A particle in a nonomino with one partition

A B C D ·
E F G H I

A to I are unit squares. A wall of zero thickness stands between A and E. Bound the lowest eigenvalue λ of the continuum −∇² in the lettered region, with ψ = 0 on its walls. How is the kinetic energy shared between the directions?

Bounds, including the ranges in percent, are rounded outwards (lower ones down, upper ones up). Gaps and those ranges come from the printed bounds.

Enlarging the region lowers λ, so the enclosing 5×2 box gives λ ≥ π²(1/25 + 1/4) ≥ 2.862. Rounding it into a disc of the same area 9 also lowers it (Faber–Krahn), so λ ≥ 2.4048²π/9 ≥ 2.018. Along a wall-to-wall chord of length ℓ, the kinetic energy is at least π²/ℓ² per unit probability. Summed over the axis-parallel chords through a point, 1/ℓ² is 1/25 + 1/4 = 29/100 in F, G and H; 1/16 + 1/4 = 5/16 in B, C and D; 1/25 + 1 = 26/25 in E and I; 1/16 + 1 = 17/16 in A. So λ ≥ 29π²/100 ≥ 2.862.

The inscribed 3×2 rectangle BCDFGH gives λ ≤ 13π²/36 ≤ 3.565. A better trial state mixes the normalized ground states of three rectangles, each extended by zero: u₁ on BCDFGH (3×2, level 3.565), u₂ on EFGHI (5×1, level 10.27) and u₃ on ABCD (4×1, level 10.49). Where they overlap, (∫uᵢuⱼ, ∫∇uᵢ·∇uⱼ) is (0.543, 1.56) for u₁u₂; (0.534, 1.65) for u₁u₃. These are rounded to the safe side, and ψ = 50u₁ + 3u₂ + 2u₃ has ∫ψ² ≥ 2782.7 and ∫|∇ψ|² ≤ 9844.89, so λ ≤ 3.538.

Hersch's method gives each shared edge its own number p, and adds p∫ψ² over that edge to the energy on one side and −p∫ψ² on the other, which changes nothing in total. Each square then separates into intervals with these Robin coefficients at their ends (∞ at walls), and λ is at least the lowest square's level. The table gives each interval's two coefficients and its ground state, with rounded constants and coordinates measured within the square, and adds up the exact levels, each rounded down.

square | x ends: ground state | y ends: ground state | level ≥
A | (∞, −2.6): sinh(2.57x) | (∞, ∞): sin(πy) | −6.604 + 9.869 = 3.265
B | (2.6, −0.32): sin(0.896x + 0.33) | (0, ∞): cos(πy/2) | 0.802 + 2.467 = 3.269
C | (0.32, 0.53): cos(0.886x − 0.35) | (0, ∞): cos(πy/2) | 0.784 + 2.467 = 3.251
D | (−0.53, ∞): sin(1.13(1−x)) | (−0.23, ∞): sin(1.41(1−y)) | 1.284 + 1.985 = 3.269
E | (∞, −2.6): sinh(2.57x) | (∞, ∞): sin(πy) | −6.604 + 9.869 = 3.265
F | (2.6, −0.32): sin(0.896x + 0.33) | (∞, 0): sin(πy/2) | 0.802 + 2.467 = 3.269
G | (0.32, 0.55): cos(0.895x − 0.34) | (∞, 0): sin(πy/2) | 0.800 + 2.467 = 3.267
H | (−0.55, 2.6): sin(0.604(1−x) + 0.23) | (∞, 0.23): sin(1.70y) | 0.364 + 2.906 = 3.270
I | (−2.6, ∞): sinh(2.57(1−x)) | (∞, ∞): sin(πy) | −6.604 + 9.869 = 3.265

Hence λ ≥ 3.251, set by C. Subdividing tightens this. Each row below uses the optimal p on its grid for the lower bound, and Rayleigh–Ritz with piecewise biquadratic functions for the upper one. Graded parts grow as 1:3:5:… from both ends.

parts per side | numbers p | functions | lower | upper | gap/upper | time
1 | 10 | 21 | 3.264 | 3.419 | 4.5% | 7 ms
2 equal | 56 | 113 | 3.289 | 3.377 | 2.6% | 20 ms
4 equal | 256 | 513 | 3.318 | 3.366 | 1.4% | 30 ms
8 equal | 1088 | 2177 | 3.335 | 3.361 | 0.77% | 0.1 s
8 graded | 1088 | 2177 | 3.346 | 3.357 | 0.33% | 0.1 s
16 graded | 4480 | 8961 | 3.3526 | 3.3559 | 0.098% | 0.6 s

The certificate's 3.251 closes 79% of the gap between the chords' 2.862 and the upper bound 3.3559.

Let T be the ground state's kinetic energy along the x axis. Multiplying that term by t is the same as dividing lengths along the axis by √t, and the new level is at most 3.3559 + (t − 1)T.

t | lower | upper | hence
0.25 | 2.7130 | 2.7141 | T ≤ 0.858
0.64 | 3.0571 | 3.0603 | T ≤ 0.830
0.81 | 3.1981 | 3.2023 | T ≤ 0.831
1.21 | 3.5145 | 3.5212 | T ≥ 0.755
1.44 | 3.6887 | 3.6968 | T ≥ 0.756
4 | 5.415 | 5.440 | T ≥ 0.686

With 3.3526 ≤ λ ≤ 3.3559, T is 22% to 25% of λ along x (the best trial state has 23.8%).